Barta's bound for the Heisenberg model on a 14-site fragment of the square lattice

For 14 spins 1/2, H = Σ Sᵢ·Sⱼ over 17 bonds: the path 4–5–…–8, 1–2, 1–5, 2–3, 2–6, 3–7, 4–9, 5–10, 7–11, 8–12, 9–10, 9–13, 11–12, 12–14. Bound the lowest energy E with total Sᶻ = 2, and the step from E to the lowest energy with Sᶻ = 3.

Bounds are rounded outwards (lower ones down, upper ones up) unless marked “about”. Errors and the step's range come from the printed bounds.

Rotating the sublattice {2,5,7,9,12} by π about z (Marshall) makes every exchange element −1/2, so E ≥ min Hψ/ψ for any ψ > 0 on the 2002 configurations with 5 spins down. By Lieb–Mattis the ground state has spin (9 − 5)/2 = 2, so E is its energy. If a counts antiparallel bonds, ψ = 1 has Hψ/ψ = 4.25 − a. As a is at most 17 and averages 17×2×5×9/(14×13) = 765/91, −12.75 ≤ E ≤ −4.156.

Take ψ = tᵃ with t = 1.33. Exchanging an antiparallel bond's spins adds −½t^(the change in a) to the diagonal energy. The worst configuration at each a:
a | configurations | down spins of the worst | Hψ/ψ
17 | 1 | {2,5,7,9,12} | −4.25 − ½(2t⁻² + 6t⁻³ + 7t⁻⁴ + 2t⁻⁵) ≥ −7.450
15 | 2 | {2,5,7,12,13} | −3.25 − ½(t² + 3t⁻² + 4t⁻³ + 5t⁻⁴ + 2t⁻⁵) ≥ −6.872
14 | 8 | {1,5,7,9,12} | −2.75 − ½(t³ + t⁻¹ + 5t⁻² + 5t⁻³ + 2t⁻⁴) ≥ −7.098
13 | 21 | {5,6,7,9,12} | −2.25 − ½(t⁴ + 2 + 6t⁻² + 4t⁻³) ≥ −7.361
12 | 68 | {2,5,6,9,12} | −1.75 − ½(t⁵ + t + 3t⁻¹ + 5t⁻² + 2t⁻³) ≥ −7.462
11 | 132 | {5,6,7,12,13} | −1.25 − ½(t⁴ + t² + 4 + 3t⁻² + 2t⁻³) ≥ −6.972
10 | 288 | {2,5,6,12,13} | −0.75 − ½(t⁵ + t² + t + 2 + 3t⁻¹ + 2t⁻²) ≥ −7.074
9 | 429 | {2,3,4,9,12} | −0.25 − ½(2t⁴ + t² + 2t + 1 + 2t⁻¹ + t⁻²) ≥ −7.128
8 | 448 | {5,6,7,8,13} | 0.25 − ½(t⁴ + t³ + 3t² + 3) ≥ −6.645
7 | 322 | {4…8} | 0.75 − ½(t⁴ + 2t³ + 4t²) ≥ −6.705
6 | 176 | {1,4,5,8,10} | 1.25 − ½(t⁵ + t³ + t² + 3t) ≥ −4.887
5 | 75 | {1,2,3,13,14} | 1.75 − ½(3t⁴ + 2t²) ≥ −4.713
4 | 26 | {1,2,4,5,6} | 2.25 − ½(t⁵ + t⁴ + 2t³) ≥ −3.748
3 | 4 | {1,4,5,9,10} | 2.75 − ½(t⁵ + t³ + t²) ≥ −1.392
2 | 2 | {4,5,9,10,13} | 3.25 − ½(t³ + t²) ≥ 1.189
So E ≥ −7.462. Raising t worsens the row a = 12, and lowering it a = 17. Numerically, those values of a hold 9.4% and 28% of the true state's weight.

For comparison, H is the sum of the stars of 3 and 4 bonds around {2,5,7,9,12}, with the minima −(3 + 2)/4 and −(4 + 2)/4, so E ≥ −3×1.25 − 2×1.5 = −6.75.

The eigenvector certifies −6.51503 ≤ E ≤ −6.51502. Barta's and Rayleigh's bounds, each optimized, with parameters counted after symmetry and errors relative to that upper end:
  tᵃ (1 parameter): −7.458 (14%) and −5.982 (8.2%)
  a factor per bond and site (13 parameters): −6.798 (4.3%) and −6.185 (5.1%)
  + pairs at distance 2 (22 parameters, 0.2 s): −6.690 (2.7%) and −6.425 (1.4%)
  + all pairs (36 parameters, 0.2 s): −6.623 (1.7%) and −6.5066 (0.13%)
Rayleigh's best t is about 1.632, and at its unrounded value Barta's bound is about −12.5.

With 4 spins down, such functions give [−5.232, −5.051]. So by them alone the step lies between −5.232 + 6.5066 = 1.2746 and −5.051 + 6.623 = 1.572. That sector's eigenvector certifies [−5.06389, −5.06388], and the two eigenvectors narrow the difference to [1.45113, 1.45115].